28 particles with the Gaussian core exp(−4r²) in a periodic 2D cell

28 identical classical particles lie in a periodic cell of area 28, which is a √3 : 2 rectangle. They and their images interact by v(r) = exp(−4r²). Enclose e₀, the least value of the energy per particle e.

Bounds, including the one on the difference from the infinite crystal, are rounded outwards (lower ones down, upper ones up). Gaps come from the printed bounds.

The edges are 4.924, 5.686, and the wave exp(2πik·x) with indices (n₁ n₂) has k² = q/96.995, where q = 4n₁² + 3n₂². Take Ewald's split v = s + w with s = v and w = 0, as this Gaussian is narrow, and let a hat denote the Fourier transform. Then e = b + ½ Σ s(r) + ½ Σ m ŵ(k). The first sum is over a particle's partners and images, averaged over particles, and the second over k ≠ 0, with m = |Σ exp(2πik·x)|²/784. The constant is b = [ŵ(0) − w(0)]/2 = 0. Both sums are nonnegative, so e₀ ≥ 0.

A Bravais lattice fits if its reciprocal basis has integer indices with determinant ±28. The best found are:
basis | q | first three r (partners) | ½ Σ s | e, at most
(1 6) (5 2) | 112, 112 | 1.075 (6), 1.861 (6), 2.149 (6) | 0.029596724 | 0.02959673
(5 −1) (3 5) | 103, 111 | 1.03 (2), 1.07 (2), 1.131 (2) | 0.0305963 | 0.030597
(2 5) (4 −4) | 91, 112 | 0.969 (2), 1.075 (2), 1.231 (2) | 0.0356701 | 0.03568
(3 −4) (4 4) | 84, 112 | 0.931 (2), 1.075 (2), 1.422 (4) | 0.0418 | 0.0418
None of 304 numerical descents beats the first.

Following Delsarte and Yudin, move a function g(x) = Σ g_k cos(2πk·x)/28 from the first sum to the second. Both stay nonnegative if g lies below s summed over images and g_k ≥ −ŵ(k), and the bound rises by [g₀ − g(0)]/2. Linear programs find g, and Taylor bounds on boxes prove the inequality. Gaps are relative to the 0.0296 between b and the upper bound. The relaxed (dual) optimum can give an unused wave an impossible m ≤ −0.002, and the first with k² < 5.5 is named.
q up to | waves | lower bound | gap | violated | seconds
31 | 30 | 0.0082 | 72% | m(3 1) = −0.31 | 0.2
64 | 60 | 0.02584 | 13% | m(4 1) = −0.25 | 0.2
108 | 94 | 0.029154 | 1.5% | m(3 6) = −0.10 | 0.4
211 | 198 | 0.0295317 | 0.22% | m(6 5) = −0.11 | 1.2
324 | 290 | 0.02959659 | 0.00047% | – | 0.5 (second of two passes)
So 0.02959659 ≤ e₀ ≤ 0.02959673. The smallest gaps also reflect the solver's tolerance, which tightens from row to row.

Some waves of the best certificate, with m averaged over those related by symmetry (uncertified; 0 means zero within the solvers' tolerance):
indices | number | q | k | g_k | m, relaxed | m, trial
(0 1) | 2 | 3 | 0.176 | 0.255 | 0 | 0
(1 0) | 2 | 4 | 0.203 | 0.246 | 0 | 0
(1 1) | 4 | 7 | 0.269 | 0.220 | 0 | 0
(0 5) | 2 | 75 | 0.879 | 0.00716 | 0 | 0
(4 2) | 4 | 76 | 0.885 | 0.00681 | 0 | 0
(1 5) | 4 | 79 | 0.902 | 0.00516 | 0 | 0
(3 4) | 4 | 84 | 0.931 | 0.00335 | 0 | 0
(2 5) | 4 | 91 | 0.969 | 0.0017 | 0 | 0
(4 3) | 4 | 91 | 0.969 | 0.0015 | 0 | 0
(5 0) | 2 | 100 | 1.015 | 8.2×10⁻⁷ | 0 | 0
(5 1) | 4 | 103 | 1.030 | 2.5×10⁻⁷ | 0 | 0
(0 6) | 2 | 108 | 1.055 | 3.1×10⁻⁷ | 0 | 0
(3 5) | 4 | 111 | 1.070 | 1.4×10⁻⁷ | 0 | 0
(1 6) | 4 | 112 | 1.075 | 0 | 0.50 | 0.50
(4 4) | 4 | 112 | 1.075 | 0 | 0.50 | 0.50
(5 2) | 4 | 112 | 1.075 | 0 | 0.50 | 0.50
(2 6) | 4 | 124 | 1.131 | 2.4×10⁻⁷ | 0 | 0
(5 3) | 4 | 127 | 1.144 | 3.8×10⁻⁷ | 0 | 0
(4 5) | 4 | 139 | 1.197 | 0.00032 | 0 | 0
(3 6) | 4 | 144 | 1.218 | 0.00050 | 0 | 0

The infinite triangular crystal has e = 0.029596724. The trial matches that, and nothing in this cell is more than 1.4×10⁻⁷ lower.